A particle on a wheel with five spokes with four leads

A particle hops with amplitude −1 along the bonds 1–2, 1–5, 1–6, 2–3, 2–6, 3–4, 3–6, 4–5, 4–6, 5–6, and along semi-infinite chains: two at site 2, one at site 3 and one at site 6. The graph's sites have energies ε, and the chains' sites 0. Is the bottom of the spectrum, E₀, a bound state below the band edge −2?
  (a) ε = (0, 2, 1, 1, 0, 2)
  (b) ε = (0, 1, 0, 0, 0, 0)
  (c) ε = (−1, 0, −1, 1, 1, 0)
  (d) ε = (0, 0, 0, 0, 0, 0)

Bounds are rounded outwards (lower ones down, upper ones up). Percentages come from the rounded numbers as printed.

(a) No hopping is positive, so for any positive ψ, H minus the ratios Hψ/ψ is a sum of squares. The least ratio is therefore a lower bound, even if ψ is not normalizable. Let ψ change by a factor x with each step out along a chain, where the ratio is then −x − 1/x. With x = 4/9 and ψ = (20, 15, 16, 15, 20, 20), Hψ on the graph is
  −15 − 20 − 20 = −55, 30 − 20 − 16 − 20 − 40/3 = −118/3, 16 − 15 − 15 − 20 − 64/9 = −370/9, 15 − 16 − 20 − 20 = −41, −20 − 15 − 20 = −55, 40 − 20 − 15 − 16 − 15 − 20 − 80/9 = −494/9
The least ratio is −11/4 there and −97/36 outside, so E₀ ≥ −11/4 = −2.75.

For an upper bound, take x = 3/7 and ψ = (4, 3, 3, 3, 4, 4). A chain at site i has the amplitudes ψᵢx, ψᵢx², …, which add ψᵢ²x²/(1 − x²) to the squared norm and −2ψᵢ²x/(1 − x²) to the energy. Over the chains Σψᵢ² = 43, so ⟨H⟩ = [−2(12 + 16 + 16 + 9 + 12 + 9 + 12 + 12 + 12 + 16) + 18 + 9 + 9 + 32 − 43·(21/20)]/[75 + 43·(9/40)] = −9166/3387 ≤ −2.7062. As that is below −2, the particle binds.

Hence −2.75 ≤ E₀ ≤ −2.7062, a gap of 6.2% of the trial state's binding energy (2.7062 − 2 = 0.7062). Numerically (uncertified) E₀ ≈ −2.7074, so the lower bound has 97% of the slack.

(b) With x = 1/3 and ψ = (15, 14, 16, 15, 15, 23), Hψ is
  −14 − 15 − 23 = −52, 14 − 15 − 16 − 23 − 28/3 = −148/3, −14 − 15 − 23 − 16/3 = −172/3, −16 − 15 − 23 = −54, −15 − 15 − 23 = −53, −15 − 14 − 16 − 15 − 15 − 23/3 = −248/3
The least ratio is −18/5 there and −10/3 outside, so E₀ ≥ −18/5 = −3.6.

For an upper bound, take x = 1/3 and ψ = (6, 5, 6, 6, 6, 9). Over the chains Σψᵢ² = 167, so ⟨H⟩ = [−2(30 + 36 + 54 + 30 + 45 + 36 + 54 + 36 + 54 + 54) + 25 − 167·(3/4)]/[250 + 167·(1/8)] = −7666/2167 ≤ −3.5376. As that is below −2, the particle binds.

Hence −3.6 ≤ E₀ ≤ −3.5376, a gap of 4.1% of the trial state's binding energy (3.5376 − 2 = 1.5376). Numerically E₀ ≈ −3.5429, so the lower bound has 92% of the slack.

(c) With x = 2/7 and ψ = (10, 10, 11, 6, 6, 12), Hψ is
  −10 − 10 − 6 − 12 = −38, −10 − 11 − 12 − 40/7 = −271/7, −11 − 10 − 6 − 12 − 22/7 = −295/7, 6 − 11 − 6 − 12 = −23, 6 − 10 − 6 − 12 = −22, −10 − 10 − 11 − 6 − 6 − 24/7 = −325/7
The least ratio is −271/70 there and −53/14 outside, so E₀ ≥ −271/70 ≥ −3.8715.

For an upper bound, take x = 2/7 and ψ = (5, 5, 5, 3, 3, 6). Over the chains Σψᵢ² = 111, so ⟨H⟩ = [−2(25 + 15 + 30 + 25 + 30 + 15 + 30 + 9 + 18 + 18) − 25 − 25 + 9 + 9 − 111·(28/45)]/[129 + 111·(4/45)] = −7966/2083 ≤ −3.8242. As that is below −2, the particle binds.

Hence −3.8715 ≤ E₀ ≤ −3.8242, a gap of 2.6% of the trial state's binding energy (3.8242 − 2 = 1.8242). Numerically E₀ ≈ −3.8294, so the lower bound has 89% of the slack.

(d) With x = 3/10 and ψ = (18, 21, 19, 17, 17, 27), Hψ is
  −21 − 17 − 27 = −65, −18 − 19 − 27 − 63/5 = −383/5, −21 − 17 − 27 − 57/10 = −707/10, −19 − 17 − 27 = −63, −18 − 17 − 27 = −62, −18 − 21 − 19 − 17 − 17 − 81/10 = −1001/10
The least ratio is −707/190 there and −109/30 outside, so E₀ ≥ −707/190 ≥ −3.7211.

For an upper bound, take x = 2/7 and ψ = (5, 6, 6, 5, 5, 8). Over the chains Σψᵢ² = 172, so ⟨H⟩ = [−2(30 + 25 + 40 + 36 + 48 + 30 + 48 + 25 + 40 + 40) − 172·(28/45)]/[211 + 172·(4/45)] ≤ −3.6723. As that is below −2, the particle binds.

Hence −3.7211 ≤ E₀ ≤ −3.6723, a gap of 2.9% of the trial state's binding energy (3.6723 − 2 = 1.6723). Numerically E₀ ≈ −3.6755, so the lower bound has 93% of the slack.